Interstitial ordering on the fcc lattice, with a hard core, V₄, V₅ and V₇

The infinite fcc lattice consists of the integer points (x, y, z) with x + y + z even, with metric R² = x² + y² + z². Each site has an occupation n = 0 or 1, and H = Σ V nᵢnⱼ, counting each pair once, with couplings labelled by symmetry class. No two particles may form a pair of class 1, 2 or 3. The particles model guest atoms in the octahedral holes of an fcc host, ignoring any lower symmetry of the host.

class | R² | example | pairs per site
1 | 2 | (0,0,0) to (1,1,0) | 6
2 | 4 | (0,0,0) to (2,0,0) | 3
3 | 6 | (0,0,0) to (2,1,1) | 12
4 | 8 | (0,0,0) to (2,2,0) | 6
5 | 10 | (0,0,0) to (3,1,0) | 12
7 | 14 | (0,0,0) to (3,2,1) | 24

Bound the least energy per site E₀ at each filling θ from 0 to close packing, for (V₄, V₅, V₇) = (5, −2, −1) and (8, 7, 4).

With spatial averages θ = ⟨n⟩ and P = ⟨nᵢnⱼ⟩, the energy per site is E = 6V₄P₄ + 12V₅P₅ + 24V₇P₇. An inequality that holds in every state of a small cluster can be averaged over all the cluster's symmetry images. That makes it a linear constraint on these moments in any configuration, periodic or not. Below, a, b, c, … are the values on a cluster's sites, in order, and brackets give the classes of their pairs. Coexisting domains of two structures attain the chord between their points (θ, E). Kanamori's method proves a chord to be E₀ by writing E minus the chord as a sum of nonnegative terms.

For (5, −2, −1), E = 30P₄ − 24P₅ − 24P₇. A search of periodic cells suggests these structures, with moments (θ, P₄, P₅, P₇):
I: the empty lattice; (0, 0, 0, 0); E = 0
II: particles only where 4x − y + 3z ≡ 0 mod 13 (13-site cell); (1/13, 0, 1/52, 1/104); E = −9/13
III: particles only where 3x + 9y − z ≡ 0 mod 24 (12-site cell); (1/12, 1/72, 1/48, 1/144); E = −1/4
IV: particles only at (0,0,0), with periods (2,2,0), (2,0,2), (0,2,2) (8-site cell); (1/8, 1/8, 0, 0); E = 15/4

On the 5-site cluster a (1,0,−1), b (0,0,0), c (2,0,0), d (1,3,0), e (1,0,1) [ab, ac, ae, bc, be, ce excluded; ad, bd, cd, de in class 5], the integer N = a+b+c−d+e has ⟨N⟩ = 3θ and ⟨N²⟩ = 5θ − 8P₅, so N(N−1) ≥ 0 gives L₁ = θ − 4P₅ ≥ 0.
On the 8-site cluster a (1,0,−1), b (0,1,−1), c (2,0,0), d (1,1,0), e (0,2,0), f (3,3,0), g (1,0,1), k (0,1,1), add these lines, whose means follow the arrows:
  f → θ
  ce − df → 0, in class 4
  −(cf + ef) → −2P₅
  −(af + bf + fg + fk) → −4P₇
Over 18 allowed states the least sum is 0, so L₂ = θ − 2P₅ − 4P₇ ≥ 0.
Chord I–II is exact, as E + 9θ = 3L₁ + 6L₂ + 30P₄ ≥ 0.
On a (0,0,0), b (1,1,0), c (3,1,0), d (0,2,0), e (1,0,1), f (3,0,1), g (0,1,1), k (1,2,1), l (3,2,1), m (0,0,2), o (1,1,2), p (3,1,2), r (0,2,2) [52 pairs excluded; ar, bp, co, dm, el, fk in 4; ac, af, cd, cg, dl, fg, fm, gl, gp, lr, mp, pr in 5; al, ap, cm, cr, df, dp, fr, lm in 7], N = a+b−c+d+e−f+g+k−l+m+o−p+r has ⟨N⟩ = 5θ and ⟨N²⟩ = 13θ − 4P₄ − 24P₅ − 16P₇, so N(N−1) ≥ 0 gives L₃ = 2θ − P₄ − 6P₅ − 4P₇ ≥ 0.
On a (1,0,−1), b (0,1,−1), c (2,1,−1), d (1,2,−1), e (0,0,0), f (2,0,0), g (−1,1,0), k (1,1,0), l (0,2,0), m (2,2,0), o (1,0,1), p (0,1,1), r (2,1,1), s (1,2,1) [81 pairs excluded; as, br, cp, do, em, fl in 4; cg, fg, gm, gr in 5], N = a+b+c+d+e+f+g+k+l+m+o+p+r+s has ⟨N⟩ = 14θ and ⟨N²⟩ = 14θ + 12P₄ + 8P₅, so (N−1)(N−2) ≥ 0 gives L₄ = 1 − 14θ + 6P₄ + 4P₅ ≥ 0.
Chord II–III is exact, as E − (69θ − 6) = 3L₁ + 6L₃ + 6L₄ ≥ 0.
On a (1,−1,0), b (0,0,0), c (2,0,0), d (−1,1,0), e (1,1,0), f (0,2,0), g (−1,0,1), k (1,2,1), l (1,0,3), add:
  2l → 2θ
  −(gl + kl) → −2P₄
  −(al + cl) − 2(bl + el) → −6P₅
  −(dl + fl) → −2P₇
Over 32 allowed states the least sum is 0, so L₅ = θ − P₄ − 3P₅ − P₇ ≥ 0.
On a (1,0,−1), b (0,1,−1), c (2,1,−1), d (1,2,−1), e (1,−1,0), f (0,0,0), g (2,0,0), k (−1,1,0), l (1,1,0), m (0,2,0), o (2,2,0), p (0,−1,1), r (2,−1,1), s (−1,0,1), t (1,0,1), u (0,1,1), v (2,1,1), w (−1,2,1), β (1,2,1), γ (1,−1,2), ζ (0,0,2), η (2,0,2), κ (−1,1,2), ξ (1,1,2), π (0,2,2), ρ (2,2,2), add:
  6ρ + 2(a + b + c + d + e + k + o + p + r + s + w + γ + η + κ + π) → 36θ
  −2(aβ + bv + cu + dt + eξ + fo + fη + fπ + gρ + kξ + lγ + lκ + mρ + pv + ru + sβ + tw + ζρ) → −36P₄
  −2(aζ + aξ + bζ + bξ + cξ + dξ + em + eβ + gk + gs + kv + mp + pβ + rβ + sv + vw + vκ + βγ) − 3(aη + bπ + cη + dπ + eo + ko + or + ow + pπ + sη + γπ + ηκ) − 4(cρ + dρ + rρ + wρ + γρ + κρ) → −96P₅
  −2(cζ + dζ + gw + gκ + mr + mγ) − 3(aπ + bη + cπ + dη + eπ + kη + op + os + oγ + oκ + rπ + wη) − 4(aρ + bρ + eρ + kρ + pρ + sρ) → −72P₇
Over 300 allowed states the least sum is 0, so L₆ = 3θ − 3P₄ − 8P₅ − 6P₇ ≥ 0.
Chord III–IV is exact, as E − (96θ − 33/4) = (33/4)L₄ + 15L₅ + (3/2)L₆ ≥ 0.
Also 1/8 − θ = (1/8)L₄ + (3/4)L₅ + (7/4)P₅ + (3/4)P₇, so IV is close-packed.

So at chemical potential μ the ground state has θ = 1/13 for −9 < μ < 69 and θ = 1/12 for 69 < μ < 96. A linear program at fixed θ also bounds E₀, starting from the range that the one-site moment leaves each term alone (Fréchet's inequalities). The table gives its bound at the θ of II, III and IV as larger clusters are admitted, and the worst gap there, relative to |E| = 15/4 of IV.

θ | 1/13 | 1/12 | 1/8 | gap
each term alone (Fréchet) | −48/13 | −4 | −6 | 260%
plus L on ≤ 5 sites | −30/13 | −5/2 | −15/4 | 200%
plus L on ≤ 8 sites | −9/13 | −3/4 | −9/8 | 130%
plus L on ≤ 9 sites | −9/13 | −3/4 | −9/8 | 130%
plus L on ≤ 13 sites | −9/13 | −3/4 | −9/8 | 130%
plus L on ≤ 14 sites | −9/13 | −1/4 | 15/4 | 0
plus L on ≤ 26 sites | −9/13 | −1/4 | 15/4 | 0

For (8, 7, 4), E = 48P₄ + 84P₅ + 96P₇. The candidates are:
I: θ = 0, E = 0
V: particles only at (0,0,0), with periods (2,2,2), (2,−2,2), (−2,2,2) (16-site cell); (1/16, 0, 0, 0); E = 0
IV: θ = 1/8, E = 6

Chord I–V is exact, as E = 48P₄ + 84P₅ + 96P₇ ≥ 0.
On a (1,0,−1), b (0,1,−1), c (2,1,−1), d (1,2,−1), e (1,−1,0), f (0,0,0), g (2,0,0), k (−1,1,0), l (1,1,0), m (0,2,0), o (2,2,0), p (0,−1,1), r (2,−1,1), s (−1,0,1), t (1,0,1), u (0,1,1), v (2,1,1), w (−1,2,1), β (1,2,1), γ (1,−1,2), ζ (0,0,2), η (2,0,2), κ (−1,1,2), ξ (1,1,2), π (0,2,2), add:
  −2(o + η + π) − 3(a + b + c + d + e + k + p + r + s + w + γ + κ) − 4(g + m + ζ) − 6(f + l + t + u + v + β + ξ) → −96θ
  3(aβ + bv + cu + dt + eξ + kξ + lγ + lκ + pv + ru + sβ + tw) + 2(fo + fη + fπ + gm + gζ + mζ) → 48P₄
  3(aγ + aξ + bκ + bξ + ck + cξ + de + dξ + eβ + kv + pw + pβ + rs + rβ + sv + vw + vκ + βγ) + 2(aη + bπ + eo + ko + pπ + sη) + aζ + bζ + cη + dπ + em + gk + gs + mp + or + ow + γπ + ηκ → 78P₅
  3(cw + cγ + dr + dκ + rκ + wγ) + cζ + cπ + dζ + dη + gw + gκ + mr + mγ + oγ + oκ + rπ + wη − (aπ + bη + eπ + kη + op + os) → 24P₇
Over 214 allowed states the least sum is −6, so L₇ = 1 − 16θ + 8P₄ + 13P₅ + 4P₇ ≥ 0.
Chord V–IV is exact, as E − (96θ − 6) = 6L₇ + 6P₅ + 72P₇ ≥ 0.
So θ = 1/16 for 0 < μ < 96.

The searches whose results were kept took 1 s, with candidate clusters and inequalities already listed.